Using the spin of an open shell in a 2-RDM bound: 7 electrons in 6 orbitals of SiCl at 2.85 Å

SiCl, with its nuclei 2.85 Å apart along z. We keep 7 electrons in 6 atom-centred combinations of ROHF/cc-pVDZ orbitals of the doublet, and freeze the other 24. They are 1 = s(Si), 2 = p(Si→Cl), 3 = sp(Cl→Si), 4 = px(Cl), 5 = px(Si), 6 = py(Si).

H = Σ h_pq E_pq + ½ Σ (pq|rs)(E_pq E_rs − δ_qr E_ps), where E_pq = a_p†a_q + b_p†b_q, and a and b annihilate up and down electrons. Our bounds are for this finite model, defined by these rounded integrals, with h_pq = h_qp, (pq|rs) = (qp|rs) = (rs|pq) and all others zero. All energies are in millihartree.
h11 = −2153, h22 = −1945, h33 = −2403, h44 = −2220, h55 = −1814, h66 = −1825, h12 = −180, h13 = −20, h23 = −113, h45 = −21
(11|11) = 428, (11|22) = 377, (11|33) = 195, (11|44) = 170, (11|55) = 380, (11|66) = 376, (22|22) = 390, (22|33) = 241, (22|44) = 203, (22|55) = 337, (22|66) = 335, (33|33) = 563, (33|44) = 470, (33|55) = 193, (33|66) = 200, (44|44) = 517, (44|55) = 171, (44|66) = 176, (55|55) = 376, (55|66) = 331, (66|66) = 370
(12|12) = 75, (13|13) = 1, (15|15) = 83, (16|16) = 81, (23|23) = 7, (24|24) = 1, (25|25) = 22, (26|26) = 22, (34|34) = 35, (35|35) = 1, (36|36) = 1, (45|45) = 1, (46|46) = 1, (56|56) = 21
(11|12) = −12, (11|13) = 3, (11|23) = −5, (11|45) = −4, (22|12) = 27, (22|13) = 4, (22|23) = 7, (33|12) = 47, (33|13) = −7, (33|23) = 11, (33|45) = 3, (44|12) = 35, (44|13) = −8, (44|23) = 3, (44|45) = 1, (55|12) = 5, (55|23) = −1, (55|45) = −3, (66|12) = 8, (66|23) = −1, (66|45) = −2
(12|13) = −5, (12|23) = 12, (12|45) = 4, (13|23) = 1, (14|15) = −2, (14|25) = 1, (14|34) = −1, (15|24) = 4, (15|25) = 6, (15|34) = 4, (15|35) = −2, (16|26) = 8, (16|36) = −3, (23|45) = 1, (24|25) = 2, (24|34) = 1, (25|34) = 4, (25|35) = −1, (26|36) = −1, (34|35) = 1

How cheaply can we narrow the window on the energy E of the lowest doublet, and how much comes from its spin alone? The variational 2-RDM (two-electron reduced density matrix) lower bound, or bootstrap, is a semidefinite program. Its unknowns are the one- and two-body moments (expectation values), and it minimizes ⟨H⟩ under conditions that the true state meets. The moments that it finds, the minimizer, need not be those of any state. They can be taken real, and averaged over spin rotations and the changes of orbitals' signs that leave H unchanged. For an open shell, averaging over rotations makes the program smaller but the bound weaker. We start with the sum rules ⟨N⟩ = 7, ⟨E_pq N⟩ = 7⟨E_pq⟩ and ⟨S²⟩ = ¾, and with ⟨O†O⟩ ≥ 0 for every O that removes two electrons (the P condition), adds two (Q) or moves one (G). Our plan from the start is to take the state with Sz = S in place of the average over rotations. In the first step we compare that with some cheap conditions, and then we set a target for the gap. At each later step we try further conditions, going on to larger ones, up to a limit, if none gains much. We shortlist them by their results, and from that list keep the cheapest that meets the target, or else the cheapest that gains at least two thirds as much as the best.

For orbital 1, say, α1 = a1†a1, β1 = b1†b1, α1′ = 1 − α1, n1 = E11, q1 = n1 − 1, S1 is its spin, and z1 and s1 project on zero and single occupation. A configuration lists the number of electrons in each orbital. The upper bound comes from a trial state, here the lowest doublet eigenvector, at −9337.442. Its main configurations, with their weights rounded down, are 202201 49.0%, 211201 39.8%, 202111 5.9%, 220201 1.5%, 211111 0.98%, 002221 0.88%. Numbers are computed in floating point unless they are called proved. Proved bounds are rounded outwards. Unproved energies and gains can be off by 1 in their last digit, as we round them so that they add up. Working uses the printed numbers, an expectation value given without working uses the unrounded moments, and a 0 may be a small number rounded.

Step 1. P, Q and G give −9345.605, which leaves a gap of 8.163. We show a few of the moments, rounded, in units of 10⁻⁴. We mostly pick ones that differ a lot from the trial state's, or that a test below depends on.
moment | meaning | trial state | minimizer
q6 | excess electrons in py(Si) | 0 | −952
s6 | py(Si) singly occupied | 10000 | 9036
S1·S5 | spin correlation of s(Si) and px(Si) | −1 | 76
S1·S6 | spin correlation of s(Si) and py(Si) | −1 | 165
S3·S5 | spin correlation of sp(Cl→Si) and px(Si) | −5 | −232
S3·S6 | spin correlation of sp(Cl→Si) and py(Si) | −280 | −955
E21² | a pair from s(Si) to p(Si→Cl) | −1125 | −1700
Against the trial state, the minimizer changes the terms of H that move no electrons by −1.20. Among the others, it saves most on moving a pair from s(Si) to p(Si→Cl) (−4.31), then a pair from s(Si) to py(Si) (−2.79).

In this step we search separately for inequalities that involve the total spin, and reserve up to two numbered tests for them, even if other kinds of test promise more. To find the other numbered tests, we scan thousands of simple inequalities and equations at the minimizer, and pick a few that it breaks, favouring short ones with a large estimated gain.

(1) While s(Si) holds one electron, the other orbitals have spin 0 or 1, to make ½ in all. Then S1·S = ½(S² + S1² − (S − S1)²) is ¾ or −¼. So S1·S ≤ ¾ s1.
⟨S1·S⟩ = ⟨¾ s1 + S1·S2 + S1·S3 + S1·S4 + S1·S5 + S1·S6⟩ = ¾(33) + 41 + (−53) + (−26) + 76 + 165 ≈ 228
⟨¾ s1 − S1·S⟩ = ¾(33) − 228 ≈ −203, which is impossible. The trial state gives 14.5.

(2) Let T = S2 + S3, the spin of p(Si→Cl) and sp(Cl→Si), and R = S − T. They must couple to spin ½, so T·S = ½(S² + T² − R²) is 0 if T² = 0, and otherwise has these ranges: T² = ¾, −¼ to ¾; T² = 2, −½ to 1. So T² + 3 T·S ≥ 0.
⟨T²⟩ = ⟨¾ s2 + ¾ s3 + 2 S2·S3⟩ = ¾(4282) + ¾(4329) + 2(−3153) ≈ 152
⟨T·R⟩ = ⟨S1·S2 + S2·S4 + S2·S5 + S2·S6 + S1·S3 + S3·S4 + S3·S5 + S3·S6⟩ = 41 + (−26) + 93 + 658 + (−53) + 3 + (−232) + (−955) = −471
With T·S = T² + T·R, ⟨T² + 3 T·S⟩ = ⟨4 T² + 3 T·R⟩ = 4(152) + 3(−471) = −805, which is impossible. The trial state gives 138. Mixing in 805/943 ≈ 85% of the trial state would repair it, so alone it can close at most that much of the gap.

(3) The spin of py(Si) can couple to s(Si) only while that holds one electron, and S1·S6 is −¾ in a singlet and ¼ in a triplet. So S1·S6 ≤ ¼ s1.
⟨¼ s1 − S1·S6⟩ = ¼(33) − 165 ≈ −157, which is impossible. The trial state gives 7.

Erdahl's T1 condition is ⟨O†O + OO†⟩ ≥ 0 for any sum O of products of three annihilators. The three-body terms cancel. T2 is like T1, but for products of a creator followed by two annihilators. Braces limit O to some orbitals. Three sets in braces give the orbitals for each of O's three factors. We can ask that a few orbitals have a positive reduced density matrix, with only the electron numbers and spins that the other orbitals can complete. Its higher moments are new unknowns, shared with any other condition on those orbitals.
A condition's cost is its number of Lagrange multipliers: one for an equation or inequality, and r(r + 1)/2 for each spin block with r rows, which makes 2034 for P, Q and G. Its least eigenvalue is that of its matrix at the current minimizer, in the moments' units, with a row for each distinct product of operators. Its gain is the rise in the bound when we add it and solve again. A density matrix has a row for each allowed state. Higher moments are chosen to make the least eigenvalue as large as possible, even where kept conditions share them.
Instead of averaging over rotations, we can take the member |ψ⟩ of the multiplet with Sz = S. Its up and down moments are then separate unknowns, the sum rules say that N↑ − 4, N↓ − 3 and S₊ = Σ a_p†b_p annihilate it, and each block has one change in Sz instead of one spin.
To search for good orbitals for a type of condition, we estimate the gains of many choices, solve with up to three of the most promising, and list the best. Other candidates may just take the orbitals of a numbered test. In all we solve with 18 conditions, and list 11.
condition | cost | least eigenvalue | gain
(2) alone | 1 | – | 0.372
(1) alone | 1 | – | 1.130
(1) for every choice of orbitals | 6 | – | 1.130
(2) for every choice of orbitals | 15 | – | 0.390
density matrix of {1,6} | 15 | −79 | 1.101
(3) for every choice of orbitals | 30 | – | 1.457
T2 on {1,2}†{1}{2,3,6} | 99 | −223 | 1.940
density matrix of {1,2,6} | 104 | −22 | 2.249
T1 on {1,2,3,5} | 220 | −156 | 1.661
T1 on {1,2}{1,2,3}{2,3,4,5,6} | 583 | −127 | 2.117
P, Q and G for Sz = S | 5772 | – | 5.073
Taking Sz = S gains most in this table, but we put a low cap on the others' cost. Adding all of T1 instead would gain 4.265 at a cost of 2695. As planned, we take Sz = S from now on, and the gap falls to 3.090. We set a target of 0.2.

Step 2.
moment | meaning | trial state | minimizer
n5 | electrons in px(Si) | 1067 | 1416
q6 | excess electrons in py(Si) | 0 | −127
α5 − β5 | spin density of px(Si) | 118 | 407
α6 − β6 | spin density of py(Si) | 9946 | 9693
E21² | a pair from s(Si) to p(Si→Cl) | −1125 | −1373

(4) X = α6 + β6 − β1′ takes integer values, so X(X − 1) ≥ 0.
⟨½X(X − 1)⟩ = ⟨β1′ − β1′α6 − β1′β6 + α6β6⟩ = 288 − 264 − 51 + 3 = −24, which is impossible. The trial state gives 0.

(5) In a doublet, the spins of p(Si→Cl) and sp(Cl→Si) are correlated equally along every axis, since 3 S2z S3z − S2·S3 has spin 2, which can't couple ½ to ½.
⟨3 S2z S3z − S2·S3⟩ = ⟨½ α2α3 − ½ β2α3 − ½ α2β3 + a2†b3†b2a3 + ½ β2β3⟩ = ½(104) − ½(1874) − ½(2434) + 2054 + ½(64) = −16, which is impossible.

Spin-resolved P, Q and G count only the part of O|ψ⟩ whose spin equals its Sz = M ≥ 0. With O′ = [S₊, O] and O″ = [S₊, O′], its squared norm is ⟨O†O⟩ − ⟨O′†O′⟩/(2M + 2) + ⟨O″†O″⟩/(2(2M + 2)(2M + 3)). The quadrupole sum rules say that all two-body operators of spin 2 have zero expectation in a doublet.
We solve with 16 conditions, and list 12.
condition | cost | least eigenvalue | gain
density matrix of {1,6} | 26 | – | 0.031
(4) for every choice of orbitals | 30 | – | 0.021
T1 on {1,2,3} | 92 | −38 | 0.188
T2 on {1}†{4}{1,2,3} | 102 | −19 | 0.102
quadrupole sum rules | 120 | – | 0.428
density matrix of {1,2,3} | 218 | – | 1.132
density matrices of all pairs | 390 | – | 0.057
T1 on {1,2,5}{1,2,5}{2,3,5} | 482 | −89 | 0.683
density matrices of {1,2,3}, {1,3,4} and {1,3,6} | 654 | – | 1.523
spin-resolved P | 786 | −21 | 0.027
spin-resolved Q | 786 | −75 | 0.185
spin-resolved G | 3294 | −73 | 0.703
We keep the density matrix of {1,2,3}, and the gap falls to 1.958.

Step 3.
moment | meaning | trial state | minimizer
z1 | s(Si) empty | 229 | 254
α5 − β5 | spin density of px(Si) | 118 | 300
α6 − β6 | spin density of py(Si) | 9946 | 9801
S4·S6 | spin correlation of px(Cl) and py(Si) | −88 | −190
E21² | a pair from s(Si) to p(Si→Cl) | −1125 | −1302

(6) The spin of s(Si) can't pair fully with sp(Cl→Si) and px(Cl) at once. They have spin j ≤ 1, and its product with a spin ½ is at least −(j + 1)/2. So S1·(S3 + S4) ≥ −s1.
⟨s1 + S1·S3 + S1·S4⟩ = 30 + (−8) + (−31) = −9, which is impossible. The trial state gives 15.4. So alone it can close at most 9/24.4 ≈ 37% of the gap.

We solve with 14 conditions, and list 11.
condition | cost | least eigenvalue | gain
(6) alone | 1 | – | 0.035
density matrix of {1,4} | 26 | – | 0.059
(6) for every choice of orbitals | 60 | – | 0.035
T1 on {1,2,5} | 92 | −16 | 0.016
T2 on {1}†{4}{1,2,3} | 102 | −18 | 0.155
quadrupole sum rules | 120 | – | 0.390
T1 on {1}{2,5}{2,3,5} | 144 | −39 | 0.120
density matrices of {1,2,6}, {1,3,4} and {1,3,6} | 654 | – | 0.468
spin-resolved P | 786 | −6.7 | 0.013
spin-resolved Q | 786 | −54 | 0.191
spin-resolved G | 3294 | −57 | 0.537
The last addition has raised the gain of T2 on {1}†{4}{1,2,3} from 0.102 to 0.155. We keep the quadrupole sum rules, and the gap falls to 1.568.

Step 4.
moment | meaning | trial state | minimizer
z1 | s(Si) empty | 229 | 253
α5 − β5 | spin density of px(Si) | 118 | 309
α6 − β6 | spin density of py(Si) | 9946 | 9803
S4·S6 | spin correlation of px(Cl) and py(Si) | −88 | −190
E21² | a pair from s(Si) to p(Si→Cl) | −1125 | −1306
Against the trial state, the minimizer changes the terms of H that move no electrons by +0.06. Among the others, it saves most on moving a pair from s(Si) to p(Si→Cl) (−1.36), then two electrons from s(Si) and px(Cl) to p(Si→Cl) and px(Si) (−0.58).

(7) This tests the amplitude for moving an electron from s(Si) to sp(Cl→Si) with the T2 operators u = b1†a1a4 and v = b1†a3a4, writing (u,v) for ⟨u†v + vu†⟩.
(u,u) = ⟨α1β1′α4 + α1′β1α4′⟩ = ⟨β1′ − α1′β1′ + α1′α4′ − β1′α4′⟩ = 271 − 253 + 52 − 75 = −5, which is already impossible
(v,v) = ⟨β1′α3α4 + β1α3′α4′⟩ = ⟨α4′ + β1′α3 − β1′α4′ − α3α4′⟩ = 507 + 214 − 75 − 475 = 171
(u,v) = ⟨a3†a1β1′ − a3†a1α4′⟩ = 34 − (−16) = 50
For O = 5u − v, (O,O) = 25(−5) + 171 − 10(50) = −454, which is impossible. The trial state gives 210. So alone it can close at most 454/664 ≈ 68% of the gap.

(8) W = S1·S4 − S1·S6 vanishes unless s(Si) has an unpaired electron. If only orbital 4 has one too, W ≥ −¾, and if only 6 has, W ≥ −¼. If both have, W is 0 in the quartet and ±½√3 in the doublets. So, rounding down, W ≥ −⅞ s1.
⟨⅞ s1 + S1·S4 − S1·S6⟩ = ⅞(30) + (−33) − 18 = −24.75, which is impossible. The trial state gives 22.7.

We solve with 28 conditions, and list 12. From a long list like this one we also drop some at random, but never the best of all.
condition | cost | least eigenvalue | gain
(7) alone | 1 | – | 0.092
(7) with any coefficients | 3 | −17 | 0.094
T2 on {1,3}†{4}{1,3} | 176 | −22 | 0.215
density matrix of {1,4,6} | 218 | – | 0.103
density matrices of all pairs | 390 | – | 0.101
density matrices of {1,2,6}, {1,3,4} and {1,3,6} | 654 | – | 0.370
spin-resolved Q | 786 | −33 | 0.124
spin-resolved P | 786 | −3.3 | 0.009
density matrices of {1,2,4}, {1,2,6}, {1,3,4} and {1,3,6} | 872 | – | 0.401
T1 on {1,2,5}{1,2,5}{2,3,4,5} | 1178 | −60 | 0.336
T1 on {1,2,3,4,5} | 2660 | −68 | 0.608
spin-resolved G | 3294 | −23 | 0.275
We keep T1 on {1,2,3,4,5}, and the gap falls to 0.960.

Step 5.
moment | meaning | trial state | minimizer
q6 | excess electrons in py(Si) | 0 | −350
s6 | py(Si) singly occupied | 10000 | 9623
α5 − β5 | spin density of px(Si) | 118 | 577
α6 − β6 | spin density of py(Si) | 9946 | 9518
E61² | a pair from s(Si) to py(Si) | 0 | −113

(9) X = α6 + β6 − α1′ takes integer values, so X(X − 1) ≥ 0.
⟨½X(X − 1)⟩ = ⟨α1′ − α1′α6 − α1′β6 + α6β6⟩ = 259 − 252 − 48 + 14 = −27, which is impossible. The trial state gives 0.

T2′ extends T2 by letting each of its two squares add its own single annihilators, on any of the same orbitals, to O.
We solve with 16 conditions, and list 12.
condition | cost | least eigenvalue | gain
(9) alone | 1 | – | 0.038
density matrix of {1,3,4} | 218 | – | 0.189
spin-resolved Q | 786 | −21 | 0.072
spin-resolved P | 786 | −1.0 | 0.003
T2 on {1}†{1,2,3}{4,5,6} | 846 | −17 | 0.152
density matrices of {1,2,4}, {1,2,6}, {1,3,4} and {1,3,6} | 872 | – | 0.283
density matrices of {1,2,6}, {1,3,4}, {1,3,5} and {1,3,6} | 872 | – | 0.269
T1 on {1,2,3,5,6} | 2660 | −35 | 0.110
spin-resolved G | 3294 | −12 | 0.159
T2′ on {1,2,5}†{4,5}{1,2,3,4,5} | 6782 | −25 | 0.248
all of T1 | 8610 | −36 | 0.234
T2 on {1,2,4,5}†{1,2,3,5}{2,3,4,5} | 19196 | −28 | 0.327
We keep the density matrices of {1,2,4}, {1,2,6}, {1,3,4} and {1,3,6}, and the gap falls to 0.677.

Step 6.
moment | meaning | trial state | minimizer
q6 | excess electrons in py(Si) | 0 | −265
s6 | py(Si) singly occupied | 10000 | 9708
α5 − β5 | spin density of px(Si) | 118 | 439
α6 − β6 | spin density of py(Si) | 9946 | 9632
E61² | a pair from s(Si) to py(Si) | 0 | −83

We solve with 10 conditions, and list 9.
condition | cost | least eigenvalue | gain
density matrix of {1,2,5} | 218 | – | 0.033
density matrices of all pairs | 390 | – | 0.003
spin-resolved P | 786 | −0.31 | 0.001
spin-resolved Q | 786 | −5.5 | 0.018
density matrices of {1,2,5}, {1,3,5}, {1,4,5} and {1,4,6} | 872 | – | 0.055
spin-resolved G | 3294 | −3.9 | 0.053
all of T1 | 8610 | −17 | 0.096
T2 on {1,2,4,5}†{1,2,3,5}{2,3,4,5} | 19196 | −11 | 0.105
T2 on {1,2,3,4,5}†{1,2,3,5}{1,2,3,4,5} | 31620 | −19 | 0.279
We keep T2 on {1,2,3,4,5}†{1,2,3,5}{1,2,3,4,5}, and the gap falls to 0.398.

We stop here, at our limit of six steps.

The bound falls short of the target. All three spin-resolved conditions and the quadrupole sum rules, in place of our additions, would leave 2.187. Leaving out each addition in turn would lose 0.083, 0.107, 0.017, 0.043 and 0.279. For comparison, P, Q and G for Sz = S would leave 1.209 with all of T1 at a cost of 8610, or 0.020 with all of T2′ at a cost of 109632.

For the conditions that we kept, the Lagrange multipliers write H as a constant plus terms with nonnegative expectation values (a sum-of-squares certificate, too long to print). Rounding them and the trial state, checking in exact arithmetic and rounding the result outwards proves −9337.841 ≤ E ≤ −9337.441.
Evaluating the certificate in the trial state shows where the remaining gap is, rounded so as to add up: 0.008 in P, 0.179 in Q, 0.076 in G, 0.019 in the density matrix of {1,2,3}, 0.013 in T1 on {1,2,3,4,5}, 0.011 in the density matrices of {1,2,4}, {1,2,6}, {1,3,4} and {1,3,6} and 0.092 in T2 on {1,2,3,4,5}†{1,2,3,5}{1,2,3,4,5}. The other condition has under 0.001.